Bottom of the lowest band, from local energies, in a body-centred tetragonal lattice with space group I4̄c2

A particle in the infinite continuum has H = −∇² + V, where

V = −3 C₁ − C₂
C₁ = sin 2x sin y cos z − sin x sin 2y cos z
C₂ = cos 2x sin 2z − cos 2y sin 2z

The coordinates are the phases bᵢ·r of the conventional cell's reciprocal basis, so ∇² = ∂x² + ∂y² + 0.75∂z², with energies in units of ħ²b₁²/2m. Reciprocal vectors G = (h, j, l) have integer entries with h + j + l even, and |G|² = h² + j² + 0.75l². Bound the least energy E₀, which is measured from V's mean.

Bounds and percentage ranges are rounded outwards (lower limits down, upper ones up). Percentages come from the printed numbers.

Term by term V ≥ −(3×2 + 1×2) = −8, and subdividing the cell proves V ≥ v = −4.62. To improve on E₀ ≥ −4.62, write H = (∇ + ∇S)†·(∇ + ∇S) + ε, with S real and periodic. Here ε = V + ∇²S − |∇S|² is the local energy of exp(−S). The first term is nonnegative and annihilates exp(−S), so min ε ≤ E₀ ≤ max ε (Barta).

Build S from C₁ and C₂. Each symmetrized wave C below has −∇²C = tC, so its coefficient in ∇Cᵢ·∇Cⱼ is that in CᵢCⱼ times (tᵢ + tⱼ − t)/2.

wave | t | size at most
C₁ | 5.75 | 2
C₂ | 7 | 2
C₃ = cos x cos y | 2 | 1
C₄ = cos 2z | 3 | 1
C₅ = cos 2x + cos 2y | 4 | 2
C₆ = cos x cos y cos 2z | 5 | 1
C₇ = sin 2x sin y sin z + sin x sin 2y sin z | 5.75 | 2
C₈ = cos 2x cos 2z + cos 2y cos 2z | 7 | 2
C₉ = cos 2x cos 2y | 8 | 1
C₁₀ = cos 3x cos y + cos x cos 3y | 10 | 2
C₁₁ = sin 2x sin y sin 3z + sin x sin 2y sin 3z | 11.75 | 2
C₁₂ = cos 4z | 12 | 1
C₁₃ = cos 3x cos y cos 2z + cos x cos 3y cos 2z | 13 | 2
C₁₄ = sin 3x sin 2y sin z + sin 2x sin 3y sin z | 13.75 | 2
C₁₅ = cos 4x + cos 4y | 16 | 2
C₁₆ = sin 4x sin y sin z + sin x sin 4y sin z | 17.75 | 2
C₁₇ = cos 3x cos 3y | 18 | 1
C₁₈ = cos 4x cos 2z + cos 4y cos 2z | 19 | 2
C₁₉ = sin 3x sin 2y sin 3z + sin 2x sin 3y sin 3z | 19.75 | 2
C₂₀ = cos 4x cos 2y + cos 2x cos 4y | 20 | 2
C₂₁ = cos 2x cos 2y cos 4z | 20 | 1
C₂₂ = cos 3x cos 3y cos 2z | 21 | 1
C₂₃ = cos 4x cos 2y cos 2z + cos 2x cos 4y cos 2z | 23 | 2
C₂₄ = sin 4x sin y sin 3z + sin x sin 4y sin 3z | 23.75 | 2
C₂₅ = cos 4x cos 4z + cos 4y cos 4z | 28 | 2

C₁² = 1/4 − (1/4) C₃ + (1/4) C₄ − (1/8) C₅ − (1/4) C₆ − (1/8) C₈ + (1/4) C₁₀ + (1/4) C₁₃ − (1/8) C₁₅ − (1/4) C₁₇ − (1/8) C₁₈ + (1/8) C₂₀ − (1/4) C₂₂ + (1/8) C₂₃, so |∇C₁|² = 23/16 − (19/16) C₃ + (17/16) C₄ − (15/32) C₅ − (13/16) C₆ − (9/32) C₈ + (3/16) C₁₀ − (3/16) C₁₃ + (9/32) C₁₅ + (13/16) C₁₇ + (15/32) C₁₈ − (17/32) C₂₀ + (19/16) C₂₂ − (23/32) C₂₃
C₁C₂ = (1/4) C₇ + (1/4) C₁₁ − (1/4) C₁₄ + (1/4) C₁₆ − (1/4) C₁₉ + (1/4) C₂₄, so ∇C₁·∇C₂ = (7/8) C₇ + (1/8) C₁₁ + (1/8) C₁₄ − (5/8) C₁₆ + (7/8) C₁₉ − (11/8) C₂₄
C₂² = 1/2 − C₉ − (1/2) C₁₂ + (1/4) C₁₅ + C₂₁ − (1/4) C₂₅, so |∇C₂|² = 7/2 − 3 C₉ − (1/2) C₁₂ − (1/4) C₁₅ − 3 C₂₁ + (7/4) C₂₅

For S = s₁C₁ + s₂C₂, ε has mean −1.4375 s₁² − 3.5 s₂², and its terms include C₁ times −3 − 5.75 s₁ and C₂ times −1 − 7 s₂.

The coefficients −12/23 and −1/7 would make ∇²S cancel V. Tuned for a term-by-term estimate, S = −0.36 C₁ − 0.14 C₂ gives
ε = −0.2549 − 0.93 C₁ − 0.02 C₂ + 0.1539 C₃ − 0.1377 C₄ + 0.06075 C₅ + 0.1053 C₆ − 0.0882 C₇ + 0.03645 C₈ + 0.0588 C₉ − 0.0243 C₁₀ − 0.0126 C₁₁ + 0.0098 C₁₂ + 0.0243 C₁₃ − 0.0126 C₁₄ − 0.03155 C₁₅ + 0.063 C₁₆ − 0.1053 C₁₇ − 0.06075 C₁₈ − 0.0882 C₁₉ + 0.06885 C₂₀ + 0.0588 C₂₁ − 0.1539 C₂₂ + 0.09315 C₂₃ + 0.1386 C₂₄ − 0.0343 C₂₅.
The waves add up to at most 4.3587 in size, so E₀ ≥ −4.614.

Tuned for the true minimum, S = −0.38 C₁ − 0.11 C₂ gives
ε = −0.249925 − 0.815 C₁ − 0.23 C₂ + 0.171475 C₃ − 0.153425 C₄ + 0.0676875 C₅ + 0.117325 C₆ − 0.07315 C₇ + 0.0406125 C₈ + 0.0363 C₉ − 0.027075 C₁₀ − 0.01045 C₁₁ + 0.00605 C₁₂ + 0.027075 C₁₃ − 0.01045 C₁₄ − 0.0375875 C₁₅ + 0.05225 C₁₆ − 0.117325 C₁₇ − 0.0676875 C₁₈ − 0.07315 C₁₉ + 0.0767125 C₂₀ + 0.0363 C₂₁ − 0.171475 C₂₂ + 0.1037875 C₂₃ + 0.11495 C₂₄ − 0.021175 C₂₅.
Subdivision proves −1.486 ≤ ε ≤ 1.26 everywhere.

Since min ε is concave in S, it can be maximized numerically, and then proved by subdivision. The listed waves join S in order of their terms' sizes in the last ε above. The shortfall is measured from the upper end of −0.506 ≤ E₀ ≤ −0.505, which Ritz's method and a Schur complement give in 495 fully symmetric functions (the ground state is positive, so it has that symmetry).

waves in S | rounded coefficients of C₁, C₂ | E₀ ≥ | relative shortfall | time
C₁ and C₂ | −0.38, −0.11 | −1.486 | 194% | 0.2 s
+ C₂₃, C₂₄ | −0.43, −0.11 | −1.271 | 152% | 2.5 s
+ C₃, C₄, C₂₂ | −0.45, −0.13 | −0.989 | 96% | 0.7 s
+ C₅, C₇, C₁₈, C₁₉, C₂₀ | −0.46, −0.13 | −0.850 | 68% | 0.7 s
+ C₆, C₈, C₉, C₁₀, C₁₁, C₁₂, C₁₃, C₁₄, C₁₅, C₁₆, C₁₇, C₂₁, C₂₅ | −0.49, −0.13 | −0.680 | 35% | 0.9 s

Add one wave to C₁ and C₂ and optimize again, for six of the 23 others. C₄ with a rounded coefficient of −0.11 gives E₀ ≥ −1.200 (removing 29% of the shortfall), C₂₀ with 0.014 gives −1.270 (22%) and C₂₃ with 0.014 gives −1.271 (22%). C₃, C₂₂ and C₂₄ each remove little or nothing.

Second-order perturbation theory gives −3²×(1/4)/5.75 − 1²×(1/2)/7 ≈ −0.4627, which is provably too high, by 8.3% to 8.6% of |E₀|.